Ground state of 11 particles with the Coulomb repulsion 1/r on an open cylinder

11 identical classical particles lie on the cylinder ρ = 1, 0 ≤ z ≤ 2 (ρ is the distance from the z axis). Each of the 55 pairs adds v = 1/r, with r the straight-line distance. Enclose the lowest energy E₀ over all configurations.

Bounds are rounded outwards (lower ones down, upper ones up). Gaps come from the printed bounds, and shares of the gap are rounded so that they add up.

The tangent in r² at r = 2.1 gives v ≥ 0.71428 − 0.05399r² (rounded outwards). All points lie in a ball of squared radius 2, so Σ_pairs r² ≤ 242, and E₀ ≥ 26.21. A regular 11-gon at ρ = 1 has the distances 0.563, 1.081, 1.511, 1.819, 1.98. Unrounded, they give v = 1.77, 0.925, 0.662, 0.550, 0.505, so E₀ ≤ 48.6.

The best of 600 numerical descents (point group C1), with its particles grouped by place on the meridian, and with distances and energies from the unrounded positions:
particles | ρ | z | azimuths φ (°) | nearest r | Σv within
6 | 1 | 0 | 0 60 120 180 240 300 | 1 | 10.9641
5 | 1 | 2 | 21 93 165 237 309 | 1.176 | 6.8819
Pairs between rows add 12.5194. The total, verified and rounded up, gives E₀ ≤ 30.366.

Let K(x, x′) = Σ_m K_m(s, s′) cos m(φ − φ′), s being the place on the meridian. If each K_m is a positive semidefinite form in a few functions of s, then Σ_ij K, with i = j included, is a sum of squares. Subtracting it and sharing the one-body terms among the pairs gives E₀ ≥ 55 min [v − 2K(x, x′) + W(x) + W(x′)] with W = −K(x, x)/10. With functions adapted to the trial configuration above, a semidefinite program picks K at sampled positions, and the minimum is then bounded rigorously on small cells that cover all positions. Its dual, the relaxed optimum, is a pair distribution that no configuration need have. The table gives its (uncertified) particle count and mean z in zones cut midway between the rows above. Gaps are relative to 11a|v′(a)| = 11.0, with a = 1.00 the median nearest distance.
functions for m = 0, 1, … | relaxed optimum | lower bound | gap | seconds
3 2 | 5.5 at ≈0, 5.5 at 2 | 28.17 | 20% | 3.9
4 3 2 | 5.5 at ≈0, 5.5 at 2 | 29.676 | 6.3% | 4.4
5 4 3 3 2 | 5.5 at ≈0, 5.5 at 2 | 30.214 | 1.4% | 4.3
7 6 5 5 4 3 2 | 5.5 at ≈0, 5.5 at 2 | 30.215 | 1.4% | 4.0
9 8 7 7 7 6 5 5 3 2 | 5.5 at ≈0, 5.5 at 2 | 30.226 | 1.3% | 4.8

A harmonic costs nothing on a thin ring where its own sum vanishes. On the trial's largest row, the unrounded angles give Σ_ij cos m(φ − φ′) = 8×10⁻⁷, 0, 0, 0, 2×10⁻⁵, 36, 4×10⁻⁵, 0, 0 for m = 1 to 9. Of the best kernel's gap of 0.140 (with shares from unrounded values), 88% is the trial's Σ_ij K, led by m = 0 (88%). Passing from sampled positions to whole cells loses under 1%, and the rest is pairs above the minimum.

The number n of particles with z < 1 is 6 in the trial and 5.5 in the best kernel's relaxed optimum. Once n is fixed, pairs with two, one or no particles there can have separate minima. For n = 6 a new kernel gives 15 × 0.572855 + 30 × 0.566877 + 10 × 0.474304 ≥ 30.342. One more kernel is made for n = 0 to 5 together and one for n = 7 to 11 together (14 s in all), and each n takes the best bound from any kernel, the earlier ones included:
n | E, at least
0 to 3 | 31.076
4 | 30.757
5 | 30.353
6 | 30.342
7 | 30.885
8 | 31.584
9 to 11 | 32.333
Bounds above 30.366 rule out all but n = 5 and 6 for a ground state. In all, 30.342 ≤ E₀ ≤ 30.366, a gap of 0.22% against the tangent's 38%.